A Landau-level droplet of nine bosons at L = 32 with Coulomb repulsion: bounds from smaller clusters

Nine bosons in the plane are restricted to one Landau level, with orbitals of angular momentum 0, 1, 2, … and total angular momentum L = 32, which leaves 4,206 states. A pair of relative angular momentum m (even) has the energy V_m = (2m − 1)!!/(2m)!!, which is 1/r in the lowest level, scaled. Bound the least interaction energy E.

Bounds are rounded outwards (lower ones down, upper ones up), the certificate's constant down, and the first term of each S(x) up. Gaps come from the printed numbers.

The energy is Σ V_m n_m, where n_m ≥ 0 is the mean number of pairs with that m, so conditions on the n_m bound it from below. The m of the 36 pairs sum to 9/2 times the part of L that isn't in the centre of mass, so Σ m n_m ≤ 9·32/2 = 144, a mean m ≤ 4. The optimum, on the convex hull of V_m, is n₄ = 36, with V₄ = 35/128, so E ≥ 36·(35/128) → 9.84.

The guiding-centre structure factor at wave number √x is a mean square. Averaged over directions, that says S(x) = 4.5 exp(x/2) + Σ n_m L_m(x) ≥ 0, with Laguerre's L_m. With the first term rounded up, that optimum has S(0.8) ≈ 6.72 + 36·(−0.604) ≈ −15.0. Imposing it at 19 points up to x = 5 gives 12.52, at n₀ ≈ 2.20, n₂ ≈ 19.95, n₆ ≈ 6.08, n₈ ≈ 5.05 and n₁₀ ≈ 2.72 (rounded afterwards). The rounded certificate is V_m ≥ 0.6234 − 0.0483 m + 0.235 L_m(0.8) + 0.1 L_m(1) + 0.0412 L_m(2.5) for m = 0, 2, …, 32, so E ≥ 36·0.6234 − 0.0483·144 − 0.235·6.72 − 0.1·7.42 − 0.0412·15.71 ≥ 12.51. The unrounded certificate, which isn't printed, proves the stronger 12.52.

Clusters give another bound. Let e_k(M) be the least energy of k particles with angular momentum M. Any k of the nine have the same energy per pair as the whole, and a mean internal M ≤ 32(k − 1)/8, so the lower convex hull of e_k over all M ≤ 32 bounds that energy. Only M near the mean are listed, but the hull also takes in the others, bounded by diagonalization or by the hull for k − 1.
k = 3, mean M ≤ 8: for M = 3 to 13, e₃ ≥ 1.5937, 1.5937, 1.5395, 0.9897, 0.9897, 0.9259, 0.8102, 0.8102, 0.7854, 0.6984, 0.6984. The hull rests on M = 6 and 9, so E ≥ (36/3)·[(1/3)·0.9897 + (2/3)·0.8102] ≥ 10.44.
k = 4, mean M ≤ 12: for M = 7 to 17, e₄ ≥ 2.8753, 2.4446, 2.4446, 2.3707, 2.3125, 1.8092, 1.8092, 1.7522, 1.672, 1.569, 1.569. The hull rests on M = 12, so E ≥ (36/6)·1.8092 ≥ 10.85.
k = 5, mean M ≤ 16: for M = 11 to 21, e₅ ≥ 4.5121, 4.048, 4.0299, 3.8939, 3.4908, 3.4728, 3.4164, 3.3452, 3.2743, 2.8069, 2.8069. The hull rests on M = 15 and 20, so E ≥ (36/10)·[(4/5)·3.4908 + (1/5)·2.8069] ≥ 12.07.
k = 6, mean M ≤ 20: for M = 15 to 25, e₆ ≥ 6.2516, 6.1645, 6.0656, 5.7371, 5.728, 5.272, 5.268, 5.2108, 5.0784, 4.6995, 4.639. The hull rests on M = 20, so E ≥ (36/15)·5.272 ≥ 12.65.

From above, the best single configuration, in the orbitals 0² 4⁶ 8¹ (exponents are occupations), has n₀, n₂, …, n₁₄ ≈ 8.07, 11.87, 5.55, 4.01, 4.96, 0.09, 1.45, 0 and, from all its unrounded n_m, E ≤ 16.17. Diagonalization gives 4.65, 13.69, 5.43, 5.68, 3.64, 1.86, 0.77, 0.25 and E ≤ 13.77.
bound | largest matrix | E ≥ | gap/13.77 | time
pairs | 1 | 9.84 | 29% | –
pairs and S(x) | 1 | 12.52 | 9.1% | 9 ms
k = 3 | 21 | 10.44 | 24% | 20 ms
k = 4 | 72 | 10.85 | 21% | 20 ms
k = 5 | 255 | 12.07 | 12% | 70 ms
k = 6 | 1206 | 12.65 | 8.1% | 1 s

For L = 29 to 34, the best of these methods, rerun at each L (reaching k = 7, 6, 6, 6, 5 and 5, with clusters capped at 1,600 states), put E in [13.97, 14.61], [13.24, 14.34], [12.94, 14.19], [12.65, 13.77], [12.31, 13.53], [12.11, 13.39].